The best order of 5 unequal ions in a linear harmonic trap

5 classical particles move on the x axis: 2 of kind A (charge q = 2, trap energy 1.5x²), 2 of kind B (charge q = 3, trap energy 0.5x²) and 1 of kind C (charge q = 4, trap energy 1.5x²). A pair at distance r adds qq′/r. Find the order in the ground state, and enclose its energy E₀.

Bounds, including the cost of other orders, are rounded outwards (lower ones down, upper ones up), and the closest rival's energy down and its slack up. Percentages come from the printed bounds.

Clusters first. Write each trap energy as kx²/2. The k total 11, so Lagrange's identity bounds the trap energy below by Σ_pairs kk′r²/22, and each pair can be minimized alone.
pair | number | energy | best r | minimum
AA | 1 | (9/22)r² + 4/r | 1.697 | 3.5352
AB | 4 | (3/22)r² + 6/r | 2.802 | 3.2119
AC | 2 | (9/22)r² + 8/r | 2.138 | 5.6118
BB | 1 | (1/22)r² + 9/r | 4.626 | 2.9182
BC | 2 | (3/22)r² + 12/r | 3.53 | 5.0986
So E₀ ≥ 40.72. The sum of a triple's three such pair energies has the minimum (certified as below) AAB 10.461 (×2), AAC 15.998 (×1), BAB 9.418 (×2), BAC 14.275 (×4), BCB 13.558 (×1). Each pair lies in 3 triples, and dividing the total by 3 gives E₀ ≥ 42.13. The 5 clusters of 4, divided by 3, give 43.88.

In a fixed order each pair energy is convex in x′ − x, so it lies above its tangent at trial positions, a constant force qq′/r². The particles then decouple. With G the net force on one from the others, minimizing kx²/2 − Gx gives E ≥ E_trial − Σ (kx − G)²/(2k) for that whole order. Take BAACB at −3.1, −1.2, −0.1, 1.2, 3.4. For each later particle, a row gives the distance, the pair energy and the force on that particle.
B₁ | 1.9, 3.158, 1.662 | 3, 2, 0.667 | 4.3, 2.791, 0.649 | 6.5, 1.385, 0.213
A₂ | 1.1, 3.636, 3.306 | 2.4, 3.333, 1.389 | 4.6, 1.304, 0.284
A₃ | 1.3, 6.154, 4.734 | 3.5, 1.714, 0.49
C₄ | 2.2, 5.455, 2.479
particle | G | kx | slack
B₁ | −3.191 | −3.1 | 0.00414
A₂ | −3.317 | −3.6 | 0.0133
A₃ | −1.251 | −0.3 | 0.151
C₄ | 4.293 | 3.6 | 0.0800
B₅ | 3.466 | 3.4 | 0.00218
The rows' pair energies sum to 9.334 + 8.273 + 7.868 + 5.455, and the trap adds 14.920. The minimum for BAACB is therefore in [45.59, 45.85].

trial for BAACB | lower | upper | gap/E₀
equal spacing 1.6 from −3.2, matched to the equilibrium | 36 | 49 | 28%
equilibrium rounded to 0.1 | 45.59 | 45.85 | 0.57%
equilibrium rounded to 0.01 | 45.81502 | 45.81541 | 0.00085%
equilibrium rounded to 0.001 | 45.815265 | 45.815306 | 8.9×10⁻⁵%
Measured from the final upper bound, the cluster bounds leave 11%, 8.0% and 4.2%.

The closest rival, BACAB, taken at −3.2, −1.3, 0, 1.3, 3.2, has the unbalanced forces −0.15, −0.06, 0, 0.06, 0.15, so it can't go below its energy less its slack, 47.044 − 0.024 = 47.02. Certifying all 16 orders (up to reflection) at their equilibria, in interval arithmetic, took 0.02 s.
rank | order | spacings | E, at least
1 | BAACB | 1.93, 1.06, 1.38, 2.20 | 45.815299
2 | BACAB | 1.93, 1.31, 1.31, 1.93 | 47.03
3 | BBAAC | 1.85, 1.45, 1.03, 1.49 | 48.16
4 | ACABB | 1.29, 1.31, 1.46, 1.84 | 51.11
5 | BAABC | 1.91, 1.03, 1.18, 1.52 | 51.24
6 | AACBB | 1.07, 1.27, 1.75, 1.82 | 51.48
7 | BABAC | 1.89, 1.10, 1.14, 1.47 | 51.81
8 | ABACB | 1.08, 1.21, 1.36, 2.18 | 52.75
9 | AABCB | 1.03, 1.09, 1.47, 2.14 | 54.32
10 | ABCAB | 1.06, 1.48, 1.27, 1.92 | 54.38
11 | ACBAB | 1.25, 1.43, 1.09, 1.88 | 55.12
12 | ABABC | 1.05, 1.18, 1.18, 1.49 | 58.51
13 | ABBAC | 1.02, 1.28, 1.10, 1.44 | 59.65
14 | AABBC | 1.01, 1.05, 1.30, 1.45 | 60.46
15 | ABCBA | 1.03, 1.46, 1.46, 1.03 | 62.16
16 | ABBCA | 1.00, 1.28, 1.39, 1.22 | 63.23
The first equilibrium's energy is at most 45.815300. So 45.815299 ≤ E₀ ≤ 45.815300, and the ground state is BAACB. Any inequivalent order costs at least 1.2 more, about 2.6% of E₀.